Temple–Kato bounds from the top down for a quadratic-plus-quartic potential on the line

A particle on the line has H = −d²/dx² + V with V = x⁴/10 + x²/4 (ħ²/2m = 1). E₀ < E₁ < … are its levels among even states. Starting from a crude lower bound on E₂, enclose E₁ and then E₀.

Bounds are rounded outwards (lower ones down, upper ones up), and energy variances are rounded up. Gaps and percentages come from the rounded numbers as printed.

By symmetry all formulas are written for x > 0.

The harmonic potential V₀ = x² has levels eₙ = 4n + 1. Since
  V − V₀ + 45/32 = x⁴/10 − 3x²/4 + 45/32 = (1/10)(x² − 15/4)² ≥ 0
min–max gives E₂ ≥ 9 − 45/32 = 243/32 > 15/2.

Write η for a state's mean energy and σ² for its variance. For χ = (x² − 1/2)φ with φ = e^(−x²/2), (H − 4)χ = (x⁶/10 − 4x⁴/5 + 11x²/8 − 1/2)φ. Averaging over the normalized φ², ⟨xⁿ⁺²⟩/⟨xⁿ⟩ = (n + 1)/2, so ⟨x²⟩ = 1/2, ⟨x⁴⟩ = 3/4, ⟨x⁶⟩ = 15/8, ⟨x⁸⟩ = 105/16, ⟨x¹⁰⟩ = 945/32 and ⟨x¹²⟩ = 10395/64. Then
  ‖χ‖² = ⟨x⁴ − x² + 1/4⟩ = 3/4 − 1/2 + 1/4 = 1/2
  (χ, (H − 4)χ) = ⟨x⁸/10 − 17x⁶/20 + 71x⁴/40 − 19x²/16 + 1/4⟩ = 21/32 − 51/32 + 213/160 − 19/32 + 1/4 = 1/20
  ‖(H − 4)χ‖² = ⟨x¹²/100 − 4x¹⁰/25 + 183x⁸/200 − 23x⁶/10 + 861x⁴/320 − 11x²/8 + 1/4⟩ = 2079/1280 − 189/40 + 3843/640 − 69/16 + 2583/1280 − 11/16 + 1/4 = 11/64
so η₁ = 4 + (1/20)/(1/2) = 41/10 and σ₁² = (11/64)/(1/2) − (1/10)² = 267/800. As (H − E₁)(H − 15/2) ≥ 0, E₁ ≥ 41/10 − (267/800)/(15/2 − 41/10) = 2177/544 > 4.0018.

Now E₁ ≥ 4 serves in Temple's inequality for the lowest level. For ψ = φ = e^(−5x²/12), (H − 5/6)ψ = (x⁴/10 − 4x²/9)φ. Averaging over the normalized φ², ⟨xⁿ⁺²⟩/⟨xⁿ⟩ = 3(n + 1)/5, so ⟨x²⟩ = 3/5, ⟨x⁴⟩ = 27/25, ⟨x⁶⟩ = 81/25 and ⟨x⁸⟩ = 1701/125. Then
  (ψ, (H − 5/6)ψ) = ⟨x⁴/10 − 4x²/9⟩ = 27/250 − 4/15 = −119/750
  ‖(H − 5/6)ψ‖² = ⟨x⁸/100 − 4x⁶/45 + 16x⁴/81⟩ = 1701/12500 − 36/125 + 16/75 = 2303/37500
so η = 5/6 − 119/750 = 253/375 and σ² = 2303/37500 − (119/750)² < 0.0363. Thus E₀ ≥ 253/375 − 0.0363/(4 − 253/375) > 0.6637.

Since E₀ ≤ 253/375, also (H − 253/375)(H − E₁) ≥ 0, and χ gives Kato's E₁ ≤ 41/10 + (267/800)/(41/10 − 253/375) < 4.1975.

So 0.6637 ≤ E₀ ≤ 0.6747, a gap of 1.6% of the zero-point energy. Numerically (uncertified) E₀ ≈ 0.66877. On the same scale the lower bound misses it by 0.76%, and the upper by 0.89%. The interval 4.0018 ≤ E₁ ≤ 4.1975, around the numerical 4.10284, is 5.7% of the numerical spacing. Note that η₁ ≈ 4.10000 lies below E₁, so it is no upper bound.